Lower bounds from spin-reflection positivity for a C₁₂H₁₀ non-Kekulé diradical with two hexagons in the extended Hubbard model

The molecule is C₁₂H₁₀, with the SMILES [CH2]c1cc([CH2])c2ccccc2c1. Its 12 carbons, numbered in that order, have one π orbital each, and the 13 bonds are 1–2–3–4–5, 6–7–…–12, 2–12, 4–6 and 6–11. The Hamiltonian is H = −t Σ hᵢⱼ + U Σ nᵢ↑nᵢ↓ + V Σ (nᵢ − 1)(nⱼ − 1), where hᵢⱼ = Σσ (c†ᵢσ cⱼσ + h.c.) hops along a bond. Here t = 1, U = 4 and V = 1.5 on the bonds, so energies are in units of t.

E(M) is the lowest energy of this finite lattice model with 12 π electrons and Sᶻ = M, that is, with total spin at least M. We certify these energies and the spin gap.

Bounds are rounded outwards (lower ones down, upper ones up), unless marked ≈. Differences and percentages come from the printed numbers, and errors marked < are rounded up.

Atoms 1, 3, 5, 6, 8, 10 and 12 form one sublattice, against five in the other, and we start from half the difference, M = 1. Exchange particles and holes for the down spins, with a sign on one sublattice. A state becomes a 792×792 matrix W, indexed by the occupations a of seven up electrons and b of seven down holes. H acts as L(W) = TW + WT + D∘W, where T is the spinless hopping, ∘ multiplies entries, and D(a, b) = ½Σᵢⱼ Vᵢⱼ(aᵢ − bᵢ)(aⱼ − bⱼ) with Vᵢᵢ = 4. Moving one electron from atom 1 to 2 costs D = 4 − 1.5 = 2.5. The matrix V has no eigenvalue below 0.43, so the cross term −a·Vb is minus a Gram matrix.

Replacing a Hermitian W by |W| can't raise that term and changes no other, so some lowest state has W₀ ⪰ 0 (Lieb). If W ≻ 0 and L(W) ⪰ eW, then E(1) tr(W₀W) = tr(W₀L(W)) ≥ e tr(W₀W). This matrix form of Barta's bound needs only 792×792 factorizations for 627,264 amplitudes. The Hückel levels are ±2.380, ±1.768, ±1.501, ±1.124, ±0.833 and 0 (twice). W = 1 has L(W) = 2T, so the lowest seven give e ≈ 2×(−7.606) = −15.212. The best determinant found gives −8.20607 and a converged Lanczos vector −9.22872. Errors below are measured from the latter, as shares of the correlation energy between the two, 1.02265.

The matrix exp(−βT) is a projected spin-density-wave state, and multiplying its entries by exp(−gD), a Jastrow factor, keeps it positive. With tr W² = 1 and δ = 10⁻⁷ added to the diagonal, the largest e and the Rayleigh quotient bracket E(1) (a dash is below −100):

β | g = 0 | g = 0.05 | g = 0.1 | g = 0.2 | g = 0.3
0.3 | [−11.4, −6.0] | [−11.7, −5.6] | [−12.0, −5.1] | [−12.6, −4.2] | [−13.1, −3.4]
0.5 | [−11.9, −7.6] | [−10.7, −7.4] | [−10.8, −7.0] | [−11.5, −6.1] | [−12.1, −5.1]
0.7 | [−32, −8.1] | [−13.4, −8.2] | [−10.23, −8.0] | [−10.9, −7.3] | [−11.6, −6.4]
1.5 | [–, −7.9] | [−52, −8.52] | [−23, −8.86] | [−11.0, −8.91] | [−11.5, −8.38]
3 | [–, −7.5] | [−70, −8.30] | [−34, −8.77] | [−18.4, −9.08] | [−14.4, −8.79]
10 | [–, −7.4] | [–, −8.2] | [–, −8.70] | [–, −9.05] | [–, −8.79]

The best lower bound here, at β = 0.7 and g = 0.1, errs by 98%, and the best upper bound, at β = 3 and g = 0.2, by 15%. The latter state's own lower bound is worse than that of W = 1. Lanczos vectors grown from W = 1 needn't be positive, so δ is tuned for their lower bounds.

steps | least eigenvalue of W | δ | E(1) ≥ | error | E(1) ≤ | error
4 | −0.03 | 0.1 | −11.94 | 265% | −7.335 | 185%
8 | −0.01 | 0.1 | −10.68 | 142% | −8.860 | 36%
12 | −0.01 | 0.1 | −12.10 | 281% | −9.182 | 4.6%
16 | −0.002 | 0.03 | −12.38 | 308% | −9.2255 | 0.31%
24 | −5×10⁻⁵ | 3×10⁻⁴ | −9.83 | 59% | −9.22870 | 0.0020%
32 | −10⁻⁵ | 10⁻⁴ | −9.38 | 15% | −9.22872 | <0.0010%

After 99 Lanczos steps, W's eigenvalues begin 0.885, 0.190, 0.167, 0.148 and 0.143. With δ = 10⁻⁹ it proves −9.22874 ≤ E(1) ≤ −9.22872, in 8.3 s. Other sectors go the same way.

M | size of W | free electrons | E(M) ≥ | E(M) ≤ | E(M) − E(M − 1)
0 | 924 | −15.212 | −9.2288 | −9.2287 | –
1 | 792 | −15.212 | −9.2288 | −9.2287 | [−0.0001, 0.0001]
2 | 495 | −13.546 | −8.1428 | −8.1427 | [1.0859, 1.0861]
3 | 220 | −11.298 | −6.5657 | −6.5656 | [1.5770, 1.5772]
4 | 66 | −8.296 | −4.7037 | −4.7036 | [1.8619, 1.8621]
5 | 12 | −4.760 | −2.5991 | −2.5990 | [2.1045, 2.1047]
6 | 1 | 0.000 | 0.0000 | 0.0000 | [2.5990, 2.5991]

So E(1) belongs to a triplet, no state lies more than 0.0001 below it, and the lowest state of higher spin is 1.0859 to 1.0861 above it, against 1.666 for free electrons.